Temple and Schur bounds for Mn₃Ni as a butterfly

Sites 1, 2, 3 are Mn²⁺ (s = 5/2); site 4 is Ni²⁺ (s = 1). H = Σ J Sᵢ·Sⱼ over 5 bonds (model values, cm⁻¹):
J = 7 on 1–3
J = 6 on 2–3
J = 4 on 1–4, 2–4
J = 3 on 1–2
Bound E(S), the lowest energy of total spin S, and find the ground state's spin.

Bounds are rounded outwards (lower ones down, upper ones up), and the squared elements w and the terms of Schur's sum are rounded up. Errors and differences come from the printed numbers.

With S(…) summing spins, H is H₀ = 3 S₁·S₂ + 6 S(1,2)·S₃ + 4 S(1,2,3)·S₄ plus V = S₁·S₃ − 4 S₃·S₄. If S(1,2) and S(1,2,3) have spins a and b, H₀ has Kambe's levels ε = −1.5 a(a+1) + b(b+1) + 2 S(S+1) − 56.5. Piece by piece,
  S₁·S₃ ≥ −(5/2)×(5/2 + 1) = −8.75
  −4 S₃·S₄ ≥ −4×(5/2)×1 = −10
So V ≥ −8.75 − 10 = −18.75.

By Weyl, a sector's nth level is at least its nth ε − 18.75; ρ is this bound for n = 2. Its first Kambe state has ⟨H⟩ = η ≥ E, where each bond of V adds J × projection factors × the dot product of the groups it joins. V's squared elements w to other states follow from 6j symbols, and only nonzero ones are listed. Temple gives E ≥ η − Σw/(ρ − η) if η < ρ. The Schur complement gives E ≥ L if L < ρ and Σ w/(ε − 18.75 − L) ≤ η − L.

S = 3/2, 12 multiplets: (a, b) = (5, 5/2) at ε = −85.25, (4, 3/2) at −75.25, (4, 5/2) at −70.25, (3, 1/2) at −66.25, …
  η = −85.25 + 1×(1/2)×(−15) − 4×(−5/7)×(−7/2) = −102.75, and ρ = −94.
  To (4, 5/2) at −70.25: w < 1.91
  Temple: E ≥ −102.75 − 1.91/8.75 ≥ −102.9683.
  Schur: L = −102.8876 works, as 1.91/13.8876 ≤ 0.13754 ≤ 0.1376.

S = 1/2, 6 multiplets: (a, b) = (4, 3/2) at ε = −81.25, (3, 1/2) at −72.25, (3, 3/2) at −69.25, (2, 1/2) at −63.25, …
  η = −81.25 + 1×(1/2)×(−25/2) − 4×(−1)×(−5/2) = −97.5, and ρ = −91.
  To (3, 3/2) at −69.25: w < 2.679
  Temple: E ≥ −97.5 − 2.679/6.5 ≥ −97.9122.
  Schur: L = −97.7741 works, as 2.679/9.7741 ≤ 0.2741 ≤ 0.2741.

Diagonalization certifies −102.834346 ≤ E(3/2) ≤ −102.834345. Errors from that upper end, relative to η − E ≈ −102.75 + 102.834345 = 0.084345, with Schur and Ritz keeping the lowest Kambe states exactly:
  Weyl: ≥ −104 (1382%)
  Temple: ≥ −102.9683 (159%)
  1 state: ≥ −102.8876 (63%), ≤ −102.75 (100%)
  2 states: ≥ −102.9214 (103%), ≤ −102.7500 (100%)
  3 states: ≥ −102.83470 (0.42%), ≤ −102.83370 (0.76%)
  5 states: ≥ −102.83484 (0.59%), ≤ −102.83375 (0.71%)
  9 states: ≥ −102.834346 (<0.01%), ≤ −102.834345 (<0.01%)
Schur's bound holds at every size, but need not rise with it.
Second-order perturbation theory, −102.75 − 1.91/15 ≈ −102.8773, is too low by 51% of η − E.

For other spins Weyl gives E(5/2) ≥ −94 from (5, 5/2), E(7/2) ≥ −80 from (5, 5/2), E(9/2) ≥ −55 from (5, 7/2), and no less for the rest. So S = 3/2 is lowest, by between −97.7741 + 102.834345 = 5.060245 and −97.5 + 102.834346 = 5.334346 cm⁻¹.